Ground-state bootstrap of a soft mode with three components

On the whole of ℝ³, with ħ = 1, H = ½(p_x² + p_y² + p_z²) + V and
  V = −0.25(x² + y² + z²) + 0.1(x² + y² + z²)² + x.
Bound the ground energy E₀ on both sides.

Bounds, including derived ones, are rounded outwards (lower ones down, upper ones up). Widths and growth factors come from the printed numbers, and keep two significant digits.

Expanded, V = 0.1x⁴ + 0.2x²y² + 0.2x²z² + 0.1y⁴ + 0.2y²z² + 0.1z⁴ − 0.25x² − 0.25y² − 0.25z² + x. The ground state is invariant under z → −z, y → −y and (y, z) → (z, y). The partial derivatives of V are
  V_x = 0.4x³ + 0.4xy² + 0.4xz² − 0.5x + 1
  V_y = 0.4x²y + 0.4y³ + 0.4yz² − 0.5y
  V_z = 0.4x²z + 0.4y²z + 0.4z³ − 0.5z
Stationarity, ⟨[H, O]⟩ = 0, gives
  O = xp_x: ⟨p_x²⟩ = 0.4⟨x⁴⟩ + 0.4⟨x²y²⟩ + 0.4⟨x²z²⟩ − 0.5⟨x²⟩ + ⟨x⟩
  O = yp_y: ⟨p_y²⟩ = 0.4⟨x²y²⟩ + 0.4⟨y⁴⟩ + 0.4⟨y²z²⟩ − 0.5⟨y²⟩
  O = p_x: 0.4⟨x³⟩ + 0.4⟨xy²⟩ + 0.4⟨xz²⟩ − 0.5⟨x⟩ + 1 = 0
So E₀ = ⟨ε⟩, with ε = 0.3x⁴ + 0.6x²y² + 0.6x²z² + 0.3y⁴ + 0.6y²z² + 0.3z⁴ − 0.5x² − 0.5y² − 0.5z² + 1.5x.

Every state has ⟨O†O⟩ ≥ 0, and the ground state also has ⟨O†[H, O]⟩ ≥ 0, as O cannot lower its energy. For O = ∂_x + W, with a polynomial W, these are ⟨P⟩ ≥ 0 and ⟨N⟩ ≥ 0, where
  P = xV_x + W² − W_x, N = ½V_xx − 2WV_x + 0.5|∇W|², and likewise in the other variables.

From below:
  O = ∂_x + 1.5 + 0.5x − 0.34x² − 0.34y² − 0.34z²: P₁ = 0.5156x⁴ + 0.6312x²y² + 0.6312x²z² + 0.1156y⁴ + 0.2312y²z² + 0.1156z⁴ − 0.34x³ − 0.34xy² − 0.34xz² − 1.27x² − 1.02y² − 1.02z² + 3.18x + 1.75
  O = ∂_y + 0.79y: P₂ = 0.4x²y² + 0.4y⁴ + 0.4y²z² + 0.1241y² − 0.79
  O = ∂_z + 0.79z: P₃ = 0.4x²z² + 0.4y²z² + 0.4z⁴ + 0.1241z² − 0.79
  ε − 0.5P₁ − 0.5P₂ − 0.5P₃ = 0.0422x⁴ + 0.0844x²y² + 0.0844x²z² + 0.0422y⁴ + 0.0844y²z² + 0.0422z⁴ + 0.17x³ + 0.17xy² + 0.17xz² + 0.135x² − 0.05205y² − 0.05205z² − 0.09x − 0.085
This equals −0.11 + vᵀGv, where the positive pivots of G's Gaussian elimination show that it is a sum of squares:
  v = (x² + y² + z², x, 1), G = [0.0422, 0.085, −0.026025; 0.085, 0.18705, −0.045; −0.026025, −0.045, 0.025], pivots ≈ 0.042, 0.016, 0.0055
Hence E₀ ≥ −0.11.

From above:
  O = ∂_x + 1.4x + 0.1y² + 0.1z²: N₄ = −0.08x³y² − 0.08x³z² − 0.08xy⁴ − 0.16xy²z² − 0.08xz⁴ − 1.12x⁴ − 1.12x²y² − 1.12x²z² + 0.1xy² + 0.1xz² + 2x² + 0.02y² + 0.02z² − 2.8x + 0.73
  O = ∂_y + y − 0.1xy: N₅ = 0.08x³y² + 0.08xy⁴ + 0.08xy²z² − 0.8x²y² − 0.8y⁴ − 0.8y²z² − 0.1xy² + 0.205x² + 1.605y² + 0.2z² − 0.1x + 0.25
  O = ∂_z + z − 0.1xz: N₆ = 0.08x³z² + 0.08xy²z² + 0.08xz⁴ − 0.8x²z² − 0.8y²z² − 0.8z⁴ − 0.1xz² + 0.205x² + 0.2y² + 1.605z² − 0.1x + 0.25
  −ε − 0.46N₄ − 0.46N₅ − 0.46N₆ + 0.74V_x = 0.2152x⁴ + 0.2832x²y² + 0.2832x²z² + 0.068y⁴ + 0.136y²z² + 0.068z⁴ + 0.296x³ + 0.296xy² + 0.296xz² − 0.6086x² − 0.3395y² − 0.3395z² − 0.49x + 0.1742
This equals −0.5 + Σ vᵀGv:
  v = (y² + z², x², x, 1), G = [0.068, 0.112, 0.0829, −0.206; 0.112, 0.2152, 0.148, −0.364; 0.0829, 0.148, 0.1194, −0.245; −0.206, −0.364, −0.245, 0.6742], pivots ≈ 0.068, 0.031, 0.014, 0.014
  v = (xy, y), G = [0.0592, 0.0651; 0.0651, 0.0725], pivots ≈ 0.059, 9.1×10⁻⁴
  v = (xz, z), G = [0.0592, 0.0651; 0.0651, 0.0725], pivots ≈ 0.059, 9.1×10⁻⁴
Hence E₀ ≤ 0.5.

Give weight 1 to x, y and z and weight 2 to each momentum. Both conditions, for all O up to a total weight, and stationarity, for products of two such O, form a semidefinite program in the moments. Its least and greatest ⟨H⟩ bound E₀, and its duals are checked exactly. The width between the bounds is relative to the zero-point energy, E₀ − min V ≈ 1.61.

constraints | free moments | lower | upper | width | seconds
⟨V⟩ with position moments only | 9 | −1.5896 | none | — | 0.02
weight 2, without ⟨O†[H, O]⟩ ≥ 0 | 8 | −0.10 | none | — | 0.03
weight 2 (13 operators) | 10 | −0.10 | 0.38 | 0.30 | 0.05
weight 3 (32 operators) | 26 | 0.0191 | 0.0285 | 0.0058 | 0.1
weight 4 (71 operators) | 49 | 0.0211416 | 0.021240 | 6.1×10⁻⁵ | 0.5
weight 5 (140 operators) | 94 | 0.02115025 | 0.02115026 | 6.2×10⁻⁹ | 3

Trial states give E₀ ≤ 0.043 (Hartree product) and E₀ ≤ 0.02115026 (24 oscillator states a variable). The bootstrap's upper bound passes the first at weight 3.

With constraints left out at weight 4, each bound's distance from the opposite end of the best interval, [0.02115025, 0.02115026], grows by the factor in brackets:

restriction | lower | upper
momenta appear in no product | 0.0130 (×940) | 0.29 (×3000)
no product of two momenta | 0.021101 (×5.7) | 0.02135 (×2.2)
⟨O†O⟩ only without momenta | −0.029 (×5800) | 0.0240 (×32)
⟨O†[H, O]⟩ ≥ 0 only to weight 3, stationarity kept | 0.0194 (×200) | 0.0281 (×77)
no O of weight 4 acts on x | 0.0200 (×130) | 0.0243 (×35)

The same constraints bound other means. The further columns are uncertified.

mean of | certified at weight 4 | a loose optimum at weight 2, without ⟨O†[H, O]⟩ ≥ 0 | Hartree product state
x | [−1.14382, −1.14357] | −1.06 | −1.14
x² | [1.70899, 1.70946] | 1.53 | 1.69
y² | [0.53186, 0.53191] | 0.64 | 0.51
x²y² | [0.81230, 0.81242] | 0.83 | 0.87
y²z² | [0.26635, 0.26647] | 0.24 | 0.26
x⁴ | [5.0292, 5.0310] | 4.45 | 4.90
p_x² | [0.66346, 0.66377] | 0.62 | 0.67

The covariance of x² and y² is in [−0.09698, −0.09652], so they are anticorrelated. The variance of y is at least 0.531, so the dipole sum rule makes its polarizability at least 4 × 0.531² ≥ 1.127. The harmonic approximation min V + ½Σω, with min V ≈ −1.58957 and ω ≈ 0.7761, 0.7761, 1.6754, gives 0.02423, which is provably too high.